C⁵⁺ beside a point charge of −1 at a separation of 0.1: a two-sided bound from Temple's inequality, and the terms that raise the lower bound

An electron moves around two fixed point charges on the z axis: A, of charge 6, at z = −0.05, and B, of charge −1, at z = 0.05. Its distances are a from A and b from B. E is the ground-state energy. In atomic units, without the constant Coulomb energy between A and B,
  H = −∇²/2 + V, with V = 1/b − 6/a.
The task is to bound E from both sides, without a basis set. Proved bounds are rounded outwards at each step, starting from unrounded values. The window and the final percentages come from the printed energies, and a number after “at most” is rounded up.

The configurations are |a − b| ≤ 0.1 ≤ a + b. Let c = (a² + b² − 0.01)/(2ab), the cosine of the angle between the directions to A and B. The lowest state is unique and has no nodes, so it is a function of a and b. With Δ = ∇²,
  |∇a|² = 1, |∇b|² = 1, ∇a·∇b = c, Δa = 2/a, Δb = 2/b.

Let E₁ be the next level among states of this form, or the start of their continuum if there is none. On these states (H − E)(H − E₁) ≥ 0, as no level lies between. For a trial state with mean ⟨H⟩ < E₁ and variance σ² = ⟨H²⟩ − ⟨H⟩², that gives
  ⟨H⟩ − σ²/(E₁ − ⟨H⟩) ≤ E ≤ ⟨H⟩ (Temple's inequality).
E₁ may be replaced by a proved lower bound that is still above ⟨H⟩, but not by a variational estimate, which is too high. So first bound E₁ from below.

Leaving out the nonnegative term 1/b can only lower each level. What is left is K = −∇²/2 − 6/a. This is hydrogen-like, with levels −18/n², and among all states with this angular momentum about the axis there is one with n = 1 below those with n = 2. This proves E₁ ≥ −4.5.

So use E₁ ≥ −4.5. Now take ψ = P exp(−S). For any function g,
  H(g exp(−S)) = (Wg + ∇S·∇g − Δg/2) exp(−S), with W = V + ΔS/2 − |∇S|²/2.
The variance is the mean square of Hψ/ψ − ⟨H⟩, the deviation of the local energy. Each round shows how much of it lies in a few regions, but chooses its term by scanning a fixed list of 20 terms for P and 3 for S. A constant in a denominator is tried at two values, and the better is used. Terms are ranked by the lower bound that they give. The best term, one of the next four, the one with the lowest ⟨H⟩ and a few drawn at random are shortlisted and optimized more thoroughly, and the best of them is kept. A large variational calculation, which is no part of the proof, is done first to set the regions and the constants, to measure gains and to judge when to stop.
The tables below are only computed. Those of the shortlists use unrounded values, and leave out near-ties with the best. For each state that is kept, P is optimized again after S is rounded, and ⟨H⟩ and σ² are enclosed by quadrature with rigorous error bounds.

Start with S = 6.06a − 0.82b and P = 1. The local energy is
  W = 0.06/a + 0.18/b − 18.698 + 4.9692c,
so its mean and variance follow from those of its terms, which are shown rounded:
  term | mean | covariances with the terms so far
  1/a | 5.33026 | 29.56
  1/b | 4.57295 | 9.68, 14.26
  c | 0.889926 | −0.699, −0.5487, 0.04117
Then ⟨H⟩ ≈ −13.13283 and σ² ≤ 0.396. Temple's correction is at most 0.396/8.63 ≤ 0.0459, which proves −13.1788 ≤ E ≤ −13.1328.

Round 1. Of four regions, which may overlap, those with the most variance are:
  region | probability | share of σ² | mean deviation there
  a < 0.1 | 9% | 63% | −0.4
  b < 0.05 | 1% | 30% | 1.0
  c < 0.7 | 8% | 64% | −0.7
With S = αa + βb, some shortlisted terms for P have these values of ∇S·∇g − Δg/2:
  g = (a − b)³: −3(a − b)²/a + 3(a − b)²/b + 6(a − b)(c − 1) + 3α(1 − c)(a − b)² + 3β(a − b)²(c − 1)
  g = (a − b)²: −2(a − b)/a + 2(a − b)/b + 2(c − 1) + 2α(1 − c)(a − b) + 2β(a − b)(c − 1)
  g = b(a − b)²: −a²/b + 6a + 2b²/a − 9b − 2ac + 4bc + 2αab − 2αb² + βa² − 4βab + 3βb² + αa²c − 4αabc + 3αb²c + 2βabc − 2βb²c
  g = a²: −3 + 2αa + 2βac
  g = ab: −a/b − b/a − c + αb + βa + αac + βbc
With all the parameters optimized again for each shortlisted term:
  term | its coefficient | ⟨H⟩ | σ² | lower bound
  (a − b)²/(a + b) in P | −0.063 | −13.13026 | 0.213 | −13.1549
  (a − b)³ in P | 1.3 | −13.13283 | 0.386 | −13.1775
  (a − b)² in P | −0.80 | −13.13109 | 0.101 | −13.1428
  b(a − b)² in P | −5.7 | −13.13236 | 0.250 | −13.1613
  a² in P | 0.11 | −13.13355 | 0.382 | −13.1777
  ab in P | 0.43 | −13.12299 | 0.384 | −13.1675
Keep (a − b)² in P, although a² in P gives a lower ⟨H⟩. Rounded, S = 6.12a − 0.84b and P = 1 − 0.8(a − b)².
Then ⟨H⟩ ≈ −13.13159 and σ² ≤ 0.0972. Temple's correction is at most 0.0972/8.63 ≤ 0.0113, which proves −13.1429 ≤ E ≤ −13.1315.

Round 2. Of four regions, which may overlap, those with the most variance are:
  region | probability | share of σ² | mean deviation there
  a < 0.1 | 10% | 45% | 0.11
  a > 0.5 | 10% | 17% | −0.40
  c < 0.7 | 9% | 36% | −0.01
With S = αa + βb, some shortlisted terms for P have these values of ∇S·∇g − Δg/2:
  g = (a − b)⁶: −6(a − b)⁵/a + 6(a − b)⁵/b + 30(a − b)⁴(c − 1) + 6α(1 − c)(a − b)⁵ + 6β(a − b)⁵(c − 1)
  g = 1/(0.5 + a): 1/(a(0.5 + a)²) − α/(0.5 + a)² − βc/(0.5 + a)² − 1/(0.5 + a)³
  g = (a + b)²: −2(a + b)/a − 2(a + b)/b − 2(1 + c) + 2α(1 + c)(a + b) + 2β(1 + c)(a + b)
With all the parameters optimized again for each shortlisted term:
  term | its coefficient | ⟨H⟩ | σ² | lower bound
  (a − b)⁶ in P | 340 | −13.131117 | 0.0992 | −13.14261
  1/(0.5 + a) in P | 0.092 | −13.134234 | 0.0181 | −13.13633
  (a + b)² in P | 0.073 | −13.132785 | 0.0420 | −13.13765
  (a − b)² in S | no gain (meaning under about 1% of what is left to gain)
  (a − b)³ in S | 1.0 | −13.131100 | 0.0952 | −13.14213
Keep 1/(0.5 + a) in P. Rounded, S = 5.86a − 0.81b and P = 1 − 1.1(a − b)² + 0.094/(0.5 + a).
Then ⟨H⟩ ≈ −13.134188 and σ² ≤ 0.0186. Temple's correction is at most 0.0186/8.63 ≤ 0.00216, which proves −13.13635 ≤ E ≤ −13.13418.

Round 3. Of four regions, which may overlap, those with the most variance are:
  region | probability | share of σ² | mean deviation there
  a < 0.1 | 9% | 40% | −0.03
  b < 0.05 | 1% | 25% | −0.38
  c < 0.7 | 8% | 39% | 0.02
With S = αa + βb, some shortlisted terms for P have these values of ∇S·∇g − Δg/2:
  g = 1/(0.5 + b)³: 3/(b(0.5 + b)⁴) − 3β/(0.5 + b)⁴ − 3αc/(0.5 + b)⁴ − 6/(0.5 + b)⁵
  g = 1/(a + b): 1/(a(a + b)²) + 1/(b(a + b)²) − α(1 + c)/(a + b)² − β(1 + c)/(a + b)² − 2(1 + c)/(a + b)³
With all the parameters optimized again for each shortlisted term:
  term | its coefficient | ⟨H⟩ | σ² | lower bound
  (a − b)⁴ in S | no gain
  (a − b)²/(a + b) in P | no gain
  1/(0.5 + b)³ in P | 0.0026 | −13.134402 | 0.0111 | −13.13569
  1/(a + b) in P | 0.00049 | −13.134511 | 0.00811 | −13.13545
Keep 1/(a + b) in P. Rounded, S = 5.95a − 0.83b and P = 1 − 1.02(a − b)² + 0.053/(0.5 + a) + 0.0005/(a + b).
Then ⟨H⟩ ≈ −13.1344983 and σ² ≤ 0.00835. Temple's correction is at most 0.00835/8.63 ≤ 9.68×10⁻⁴, which proves −13.135467 ≤ E ≤ −13.134498.

Round 4. Of four regions, which may overlap, those with the most variance are:
  region | probability | share of σ² | mean deviation there
  a < 0.1 | 9% | 42% | −0.03
  b < 0.05 | 1% | 23% | −0.18
  c < 0.7 | 8% | 39% | 0.01
With S = αa + βb, some shortlisted terms for P have these values of ∇S·∇g − Δg/2:
  g = 1/(0.2 + a): 1/(a(0.2 + a)²) − α/(0.2 + a)² − βc/(0.2 + a)² − 1/(0.2 + a)³
  g = a: −1/a + α + βc
With all the parameters optimized again for each shortlisted term:
  term | its coefficient | ⟨H⟩ | σ² | lower bound
  1/(0.2 + a) in P | −0.0029 | −13.134505 | 0.00786 | −13.13542
  (a + b)² in P | 0.015 | −13.134453 | 0.00811 | −13.13539
  1/(0.5 + b)³ in P | 0.0014 | −13.134575 | 0.00615 | −13.13529
  b(a − b)² in P | 1.4 | −13.134514 | 0.00473 | −13.13506
  (a − b)³ in P | −0.83 | −13.134500 | 0.00543 | −13.13513
  a in P | −0.19 | −13.134492 | 0.00800 | −13.13542
Keep b(a − b)² in P, although 1/(0.5 + b)³ in P gives a lower ⟨H⟩. Rounded, S = 5.94a − 0.823b and P = 1 − 1.13(a − b)² + 0.056/(0.5 + a) + 0.0005/(a + b) + 1.4b(a − b)².
Then ⟨H⟩ ≈ −13.1345088 and σ² ≤ 0.00481. Temple's correction is at most 0.00481/8.63 ≤ 5.58×10⁻⁴, which proves −13.135067 ≤ E ≤ −13.134508.

Round 5. Of four regions, which may overlap, those with the most variance are:
  region | probability | share of σ² | mean deviation there
  a < 0.1 | 9% | 22% | −0.03
  b < 0.05 | 1% | 10% | −0.17
  c < 0.7 | 8% | 24% | −0.01
With S = αa + βb, some shortlisted terms for P have these values of ∇S·∇g − Δg/2:
  g = b²: −3 + 2βb + 2αbc
  g = 1/(0.5 + b)²: 2/(b(0.5 + b)³) − 2β/(0.5 + b)³ − 2αc/(0.5 + b)³ − 3/(0.5 + b)⁴
With all the parameters optimized again for each shortlisted term:
  term | its coefficient | ⟨H⟩ | σ² | lower bound
  1/(0.5 + b)³ in P | 0.0020 | −13.1345650 | 0.00175 | −13.134767
  b² in P | 0.059 | −13.1344542 | 0.00438 | −13.134962
  a in P | −0.14 | −13.1345141 | 0.00462 | −13.135050
  (a − b)² in S | −0.76 | −13.1345139 | 0.00467 | −13.135055
  1/(0.5 + b)² in P | 0.0063 | −13.1345568 | 0.00197 | −13.134785
Keep 1/(0.5 + b)³ in P. Rounded, S = 5.98a − 0.87b and P = 1 − 1.2(a − b)² + 0.048/(0.5 + a) + 0.00038/(a + b) + 1.6b(a − b)² + 0.0018/(0.5 + b)³.
Then ⟨H⟩ ≈ −13.1345718 and σ² ≤ 0.00173. Temple's correction is at most 0.00173/8.63 ≤ 2.01×10⁻⁴, which proves −13.134773 ≤ E ≤ −13.134571.

Round 6. Of four regions, which may overlap, those with the most variance are:
  region | probability | share of σ² | mean deviation there
  a < 0.1 | 9% | 26% | 0.012
  a > 0.5 | 11% | 22% | 0.046
  c < 0.7 | 8% | 25% | 0.005
With S = αa + βb, some shortlisted terms for P have these values of ∇S·∇g − Δg/2:
  g = 1/(0.2 + b)³: 3/(b(0.2 + b)⁴) − 3β/(0.2 + b)⁴ − 3αc/(0.2 + b)⁴ − 6/(0.2 + b)⁵
With all the parameters optimized again for each shortlisted term:
  term | its coefficient | ⟨H⟩ | σ² | lower bound
  (a − b)³ in P | −0.70 | −13.1346000 | 7.56×10⁻⁴ | −13.134687
  1/(0.2 + b)³ in P | no gain
  a² in P | −0.068 | −13.1345717 | 0.00131 | −13.134723
  (a + b)² in P | −0.016 | −13.1345705 | 0.00136 | −13.134728
  a in P | −0.31 | −13.1345773 | 9.85×10⁻⁴ | −13.134691
Keep (a − b)³ in P. Rounded, S = 5.995a − 0.88b and P = 1 − 1.16(a − b)² + 0.042/(0.5 + a) + 0.00036/(a + b) + 0.83b(a − b)² + 0.00217/(0.5 + b)³ − 0.7(a − b)³.
Then ⟨H⟩ ≈ −13.13460449 and σ² ≤ 7.30×10⁻⁴. Temple's correction is at most 7.30×10⁻⁴/8.63 ≤ 8.46×10⁻⁵, which proves −13.1346891 ≤ E ≤ −13.1346044.

Round 7. Of four regions, which may overlap, those with the most variance are:
  region | probability | share of σ² | mean deviation there
  a < 0.1 | 9% | 33% | 0.007
  a > 0.5 | 11% | 24% | 0.035
  c < 0.7 | 8% | 38% | 0.005
With all the parameters optimized again for each shortlisted term:
  term | its coefficient | ⟨H⟩ | σ² | lower bound
  a² in P | −0.048 | −13.1346079 | 5.17×10⁻⁴ | −13.134668
  ab in P | −0.043 | −13.1346084 | 5.38×10⁻⁴ | −13.134671
  1/(0.2 + a) in P | 0.0030 | −13.1346153 | 4.69×10⁻⁴ | −13.134670
  a in P | 0.39 | −13.1346086 | 4.52×10⁻⁴ | −13.134661
  (a − b)⁶ in P | −85 | −13.1346004 | 6.96×10⁻⁴ | −13.134681
Keep a in P, although 1/(0.2 + a) in P gives a lower ⟨H⟩. Rounded, S = 6.33a − 0.884b and P = 1 − 1.2(a − b)² + 0.051/(0.5 + a) + 0.00028/(a + b) + 0.62b(a − b)² + 0.0026/(0.5 + b)³ − (a − b)³ + 0.396a.
Then ⟨H⟩ ≈ −13.13460775 and σ² ≤ 4.64×10⁻⁴. Temple's correction is at most 4.64×10⁻⁴/8.63 ≤ 5.38×10⁻⁵, which proves −13.1346616 ≤ E ≤ −13.1346077.
Only seven rounds were planned, so stop here.

The window is 5.4×10⁻⁵ wide, at most 4.2×10⁻⁶ of the binding energy below the continuum at 0. The large variational calculation gives E ≈ −13.1346233 and E₁ ≤ −3.1 (computed). So 71% of the window lies below E, and a better bound on E₁ could cut Temple's correction by at most 14%.